Stretching zero-point energy of difluoro(methyl)silane

Consider the 7 bonds of difluoro(methyl)silane (SMILES C[SiH](F)F), leaving out all other motion: 1 is Si–F (1.621 Å, a = 1.77 Å⁻¹); 2 is C–Si (1.853 Å, a = 1.53 Å⁻¹); 3 is Si–F (1.621 Å, a = 1.76 Å⁻¹); 4 is Si–H (1.480 Å, a = 1.47 Å⁻¹); 5 is C–H (1.102 Å, a = 1.92 Å⁻¹); 6 is C–H (1.102 Å, a = 1.92 Å⁻¹); 7 is C–H (1.102 Å, a = 1.92 Å⁻¹). With Δrᵢ a bond's extension and aᵢ its Morse parameter, let xᵢ = aᵢΔrᵢ ∈ ℝ, pᵢ = −i∂/∂xᵢ and yᵢ = 1 − exp(−xᵢ). Wilson's kinetic matrix and B3LYP/def2-SVP force constants, rounded and without couplings under 0.4%, give symmetric matrices g and f. In cm⁻¹, H = p·gp + y·fy, with

p·gp = 4.67p₁² + 4.7p₂² + 4.62p₃² + 37.4p₄² + 66.8(p₅² + p₆² + p₇²) − 1.1(p₁p₂ + p₁p₃ + p₂p₃ + p₂p₄) − 0.95p₁p₄ − 3p₂p₅ − 2.9(p₂p₆ + p₂p₇) − 0.96p₃p₄ − 3.2(p₅p₆ + p₅p₇ + p₆p₇),
y·fy = 44400y₁² + 34000y₂² + 45000y₃² + 35100y₄² + 36300y₅² + 36400y₆² + 36200y₇² + 1800(y₁y₂ + y₂y₃) + 2300y₁y₃ + 1200(y₁y₄ + y₃y₄) + 650y₂y₄ + 360y₂y₆.

Bound its lowest eigenvalue E. All claims are about this model, not about experiment.

Bounds, including any figure marked "at least", are rounded outwards (lower ones down, upper ones up); within lower bounds, ε and d·η/2 are rounded up, and the bonds' energies down. The percentages below come from the printed numbers.

Uncoupled, each bond would be a Morse oscillator with energy √(gᵢᵢfᵢᵢ) − gᵢᵢ/4, in all 454.187 + 398.575 + 454.806 + 1136.399 + 1540.490 + 1542.633 + 1538.343 = 7065.433. Since |2gᵢⱼpᵢpⱼ| ≤ ε(gᵢᵢpᵢ² + gⱼⱼpⱼ²) for ε = |gᵢⱼ|/√(gᵢᵢgⱼⱼ), and likewise for f, paying for the cross terms leaves the shares (0.727, 0.472, 0.725, 0.885, 0.867, 0.87, 0.87) of the gᵢᵢ and (0.934, 0.936, 0.934, 0.958, 1, 0.994, 1) of the fᵢᵢ. So E ≥ 374.37 + 265.14 + 374.36 + 1046.7 + 1435.46 + 1435.55 + 1435.91 = 6367.49, and with one quantum in bond 2 the next level is at least 6894.46.

Completing a square with any vector field F(x) gives p·gp ≥ div F − F·g⁻¹F. Take F = N(y − η) for a matrix N with diagonal d, so that div F = Σdᵢ(1 − yᵢ), and put η = f⁻¹d/2. What remains is a quadratic form, and

E ≥ tr N − d·η/2 whenever f − Nᵀg⁻¹N ⪰ 0.

For N = diag(393.5, 248.7, 393.6, 1110.3, 1474.6, 1479.7, 1474) that matrix has the pivots 10100, 19600, 8600, 1530, 2990, 2210, 7.59, and E ≥ 6574.4 − 55.68. The choice N = √(gf) makes the matrix vanish. Its trace is half the sum of the harmonic frequencies 749.8, 895.5, 951.3, 2290.9, 3040.8, 3149.0, 3154.0, which before their rounding is at least 7115.692. It has d = (452.71, 394.14, 453.31, 1145.39, 1556.71, 1558.85, 1554.58) and η = (0.00465, 0.00528, 0.00460, 0.0161, 0.0214, 0.0214, 0.0215), whose unrounded values give d·η/2 ≤ 62.412.

From above, take the product of exp(−bᵢ(1 − mᵢ)xᵢ + bᵢyᵢ), with b = (97.51, 85.05, 98.69, 30.63, 23.31, 23.34, 23.28) and means ⟨y⟩ = m = (0.00468, 0.00537, 0.00462, 0.0161, 0.0214, 0.0214, 0.0215). Its energy is 3501.50 (kinetic) + 3501.93 (variances) + 62.46 (m·fm). Ritz's method multiplies it by polynomials in y. Each distance below is to the best opposite bound, 7053.280 or 7053.314, relative to the anharmonic correction 62.412.

method | bound | distance | time
N diagonal | ≥ 6518.72 | 857% | 30 ms
N on bonds that meet (31 entries) | ≥ 7052.33 | 1.6% | 30 ms
N full (49 entries) | ≥ 7053.280 | 0.054% | 20 ms
degree 0 (1 function) | ≤ 7065.9 | 20% | 40 ms
degree 2 (36 functions) | ≤ 7053.57 | 0.46% | 50 ms
degree 4 (330 functions) | ≤ 7053.318 | 0.061% | 60 ms
degree 6 (1716 functions) | ≤ 7053.314 | 0.054% | 100 ms

Temple's inequality cannot start, since 6894.46 is 159 below the trial energy. So 7053.280 ≤ E ≤ 7053.314 for difluoro(methyl)silane, and the uncoupled value is too high by at least 12.

Forcing some entries of N to zero, and maximizing its trace again, shows what the 5 kinds of pair with the largest |NᵢⱼNⱼᵢ| are worth; the loss is the fall in the lower bound. Couplings are relative to the geometric mean of the diagonal, and the correlation of the y's is the Ritz state's.

pairs | bonds | in g | in f | correlation | loss
(2,5) | C–Si, C–H | −0.085 | 0 | −0.035 | 64
(2,7) | C–Si, C–H | −0.082 | 0 | −0.034 | 62
(2,6) | C–Si, C–H | −0.082 | 0.005 | −0.036 | 58
(1,3) | Si–F, Si–F | −0.118 | 0.026 | −0.073 | 44
(2,3) | C–Si, Si–F | −0.118 | 0.023 | −0.072 | 42

For other masses, recalculate the full N, and the Ritz value at degree 6 with b and m adapted to the new g. A deuteron on bond 4 makes g₄₄ = 19.34 and 6735.142 ≤ E ≤ 6735.178. A deuteron on bond 5 makes g₅₅ = 35.99 and 6645.594 ≤ E ≤ 6645.631. A deuteron on bond 6 makes g₆₆ = 35.99 and 6645.034 ≤ E ≤ 6645.071. A deuteron on bond 7 makes g₇₇ = 35.99 and 6646.223 ≤ E ≤ 6646.260. In this model deuterium therefore prefers bond 6 (C–H), by at least 0.52 cm⁻¹.

Gaps and ratios use the printed bounds unless stated. Intermediate decimals and uncertified values are each rounded from full precision. The final lower bound is that of the full N, kept to eight decimals.